Glauber dynamics of the Ising antiferromagnet in a field on the diamond lattice

Every site of the diamond lattice (each site has 4 neighbours) has a spin + or −. A configuration's weight has a factor 1/2 per bond with equal spins and 2 per +. At rate 1 each site is redrawn given the rest. Bound the generator's least nonzero decay rate Δ, for all large periodic systems whose sides are multiples of 6 cells.

All bounds and ranges are rounded outwards (lower limits down, upper ones up).

Dobrushin's bound. A one-site difference between two coupled copies heals at rate 1. It spreads to a neighbour no faster than its influence, the total variation by which it changes that neighbour's law. So Δ ≥ 1 − Σ influence. Throughout, outside neighbours are treated as independent, even if shared or adjacent, which only adds cases. A site's law, as one neighbour (the partner) changes, with one row for each value of its odds:
other neighbours | odds +:− without the partner | P(+) if the partner is +, − | influence
+++ | 1:4 | 1/9, 1/3 | 2/9
++− | 1:1 | 1/3, 2/3 | 1/3
+−− | 4:1 | 2/3, 8/9 | 2/9
−−− | 16:1 | 8/9, 32/33 | 8/99
Here 1 − (4·1/3) is −1/3, so it fails.

Pairs. Minus the generator is a sum H of projectors hₓ = 1 − (conditional average over site x), which commute unless adjacent, so H² ≥ H + Σ{h,h′} over bonds. Also {h,h′} ≥ −c(h + h′), with c the two sites' maximal correlation given the rest. The largest distinct values:
their odds without each other | joint weights | c²
1:1, 1:1 | [[1,2], [2,1]] | 3²/(3·3·3·3) = 1/9
So the largest c equals the largest influence, and this gains nothing on Dobrushin.

Clusters. A semidefinite program shares the products in H² among the bonds and the connected sets of k sites, so that each set's Σb{h,h′} + Σah is ≥ 0 for every boundary. Then Δ ≥ 1 − Σa, summed over the sets that contain a site.
k | shapes | boundary cases | Δ ≥ (each a constant) | Δ ≥ (each a depends on the neighbours) | unknowns in the latter | seconds
2 | 1 | 10 | fails (≈ −0.33) | fails (≈ −0.13) | 8 | 0.02
3 | 1 | 40 | fails (≈ −0.21) | fails (≈ −0.076) | 27 | 0.07
4 | 2 | 128 | fails (≈ −0.15) | fails (≈ −0.054) | 50 | 0.7
5 | 3 | 519 | fails (≈ −0.11) | fails (≈ −0.043) | 105 | 19

Upper bound. Δ ≤ ⟨H²⟩/⟨H⟩ for any test function. Take Σεₓuₓ, with u = 1, −1 on +, − and ε alternating in sign. With dₓ = hₓuₓ, the ratio is 1 + 2Σ_bonds Re(ε*ε′)⟨dd′⟩/Σ_sites |ε|²⟨d²⟩. Each average lies between its extremes over all boundary conditions of a surrounding patch:
patch | ⟨d²⟩ | ⟨dd′⟩ | Δ ≤
8 sites (0.01 s) | 0.289 to 0.807 | 0.068 to 0.237 | 0.663
10 sites (0.01 s) | 0.297 to 0.805 | 0.069 to 0.235 | 0.658
14 sites (0.02 s) | 0.313 to 0.778 | 0.075 to 0.229 | 0.615
20 sites (0.4 s) | 0.334 to 0.751 | 0.081 to 0.215 | 0.569
Per cell, the last is 1 + (−8·0.081)/(2·0.751). So Δ ≤ 0.569, and none of these lower bounds is positive.